A sum of squares for a Heisenberg magnet on a pentagon

Site i has spin sᵢ and spin vector Sᵢ (ħ = 1). Enclose the lowest eigenvalue E₀ of
  (a) H = S₁·S₂ + S₁·S₅ + S₂·S₃ + S₃·S₄ + S₄·S₅, with all spins 1/2
  (b) H = S₁·S₂ + 2S₁·S₅ + 2S₂·S₃ + S₃·S₄ + 2S₄·S₅, with all spins 1/2

Bounds are rounded outwards (lower ones down, upper ones up). Percentages come from the rounded numbers as printed.

(a) The aim is to write the energy as a constant plus squares A†A, whose means cannot be negative. Write [i j] for 4Sᵢ·Sⱼ. For spins ½, [i j]² = 3 − 2[i j] and [i j][j k] + [j k][i j] = 2[i k]. H is unchanged by the site permutations (1 2 3 4 5) and (1 2)(3 5). Average the ground state over the group that these generate, and write ≃ between operators that then have equal means. Let K = 4H ≃ 5[1 2], and take
  A₁ = 8 + 2[1 2] + [1 5] + 2[2 3] − [3 5]
    A₁² = 94 + 24[1 2] + 14[1 5] + 24[2 3] − 18[3 5] + 6[1 3] − 4[1 2][3 5] + 4[1 5][2 3] ≃ 94 + 62[1 2] − 12[1 3] − 4[1 4][2 3] + 4[1 2][3 4]
  A₂ = 3 + [1 2] + 2[1 3] + 3[1 4] + 2[1 5] − [3 4] + [4 5]
    A₂² = 69 + 4[1 2] − 2[1 3] + 10[1 5] + 4[3 4] + 16[4 5] + 4[2 3] + 6[2 4] + 4[2 5] − 2[1 2][3 4] + 2[1 2][4 5] + 6[3 5] + 4[1 3][4 5] − 4[1 5][3 4] ≃ 69 + 38[1 2] + 14[1 3] − 4[1 2][3 4] + 4[1 4][2 3]
Let W = A₁² + A₂², and compare it with the energy term by term:
operator | coefficient in W | in 20K
[1 2] | 62 + 38 = 100 | 100
[1 3] | −12 + 14 = 2 | 0
[1 4][2 3] | −4 + 4 = 0 | 0
[1 2][3 4] | 4 − 4 = 0 | 0
1 | 94 + 69 = 163 | 0
So 20K ≃ W − 163 − 2[1 3]. As ⟨W⟩ ≥ 0 and each bracket is −3 or 1, 4E₀ ≥ (−163 − 2)/20 = −33/4 = −8.25.

For an upper bound, take −3a + 5b − 2c, where a = (1,2)(3,4), b = (1,2)(4,5), c = (1,4)(3,5) are products of singlets (↑↓ − ↓↑)/√2, with the free spin up. Between two of them, Sᵢ·Sⱼ is −3/4 or 3/4 times the overlap if their bonds link i to j in an odd or even number of steps, and otherwise 0. So
  ⟨a|H|a⟩ = (3/4)(−1 − 1) = −3/2
  ⟨a|b⟩ = −1/2, ⟨a|H|b⟩ = (−3/8)(−1 − 1 − 1) = 9/8
  ⟨a|c⟩ = 1/4, ⟨a|H|c⟩ = (3/16)(−1 − 1 − 1 − 1 + 1) = −9/16
  ⟨b|H|b⟩ = (3/4)(−1 − 1) = −3/2
  ⟨b|c⟩ = 1/4, ⟨b|H|c⟩ = (3/16)(−1 + 1 + 1 + 1 − 1) = 3/16
  ⟨c|H|c⟩ = (3/4)(0) = 0
and ⟨H⟩ = [9·(−3/2) − 30·(9/8) + 12·(−9/16) + 25·(−3/2) − 20·(3/16)]/[9 − 30·(−1/2) + 12·(1/4) + 25 − 20·(1/4) + 4] = −127/68 ≤ −1.8676.

Hence −2.0625 ≤ E₀ ≤ −1.8676, a gap of 10% of the trial energy's depth below the spectrum's mean (at 0). Numerically (uncertified) E₀ ≈ −1.8680, so the lower bound has over 99% of the slack.

(b) H is unchanged by the site permutation (1 4)(2 3). Average the ground state over the group that this generates, and write ≃ between operators that then have equal means. Let K = 4H ≃ 2[1 2] + 4[1 5] + 2[2 3], and take
  A₁ = 10 + [1 2] − [1 4] + 3[2 3] + [3 4]
    A₁² = 136 + 18[1 2] − 22[1 4] + 42[2 3] + 18[3 4] + 4[2 4] + 4[1 3] + 2[1 2][3 4] − 6[1 4][2 3] ≃ 136 + 36[1 2] − 22[1 4] + 42[2 3] + 8[1 3] + 2[1 2][3 4] − 6[1 4][2 3]
  A₂ = 3 + [1 4] + [1 5] + [4 5]
    A₂² = 18 + 6[1 4] + 6[1 5] + 6[4 5] ≃ 18 + 6[1 4] + 12[1 5]
  A₃ = [1 2] + 2[1 3] + 3[1 4] + [2 3] − [3 4]
    A₃² = 48 + 2[1 2] + 2[2 3] + 4[2 4] − 12[1 3] − 2[1 2][3 4] + 10[3 4] − 22[1 4] + 6[1 4][2 3] ≃ 48 + 12[1 2] + 2[2 3] − 8[1 3] − 2[1 2][3 4] − 22[1 4] + 6[1 4][2 3]
Let W = A₁² + 8A₂² + A₃²:
operator | in W | in 24K
[1 2] | 36 + 12 = 48 | 48
[1 5] | 8·12 = 96 | 96
[2 3] | 42 + 2 = 44 | 48
[1 4] | −22 + 8·6 − 22 = 4 | 0
[1 3] | 8 − 8 = 0 | 0
[1 2][3 4] | 2 − 2 = 0 | 0
[1 4][2 3] | −6 + 6 = 0 | 0
1 | 136 + 8·18 + 48 = 328 | 0
So 24K ≃ W − 328 + 4[2 3] − 4[1 4]. Thus 4E₀ ≥ (−328 − 12 − 4)/24 = −43/3 ≥ −14.3334.

For an upper bound, take 4a + 3b − c, where a = (1,5)(2,3), b = (2,3)(4,5), c = (1,4)(2,5). So
  ⟨a|H|a⟩ = (3/4)(−2 − 2) = −3
  ⟨a|b⟩ = 1/2, ⟨a|H|b⟩ = (3/8)(−2 − 2 − 2) = −9/4
  ⟨a|c⟩ = 1/4, ⟨a|H|c⟩ = (3/16)(1 − 2 − 2 + 1 + 2) = 0
  ⟨b|H|b⟩ = (3/4)(−2 − 2) = −3
  ⟨b|c⟩ = −1/4, ⟨b|H|c⟩ = (−3/16)(−1 + 2 − 2 − 1 − 2) = 3/4
  ⟨c|H|c⟩ = (3/4)(0) = 0
and ⟨H⟩ = [16·(−3) + 24·(−9/4) + 9·(−3) − 6·(3/4)]/[16 + 24·(1/2) − 8·(1/4) + 9 − 6·(−1/4) + 1] = −3.56.

Hence −3.5834 ≤ E₀ ≤ −3.56, a gap of 0.66% of the trial energy's depth below the spectrum's mean (at 0). Numerically E₀ ≈ −3.5616, so the lower bound has 93% of the slack.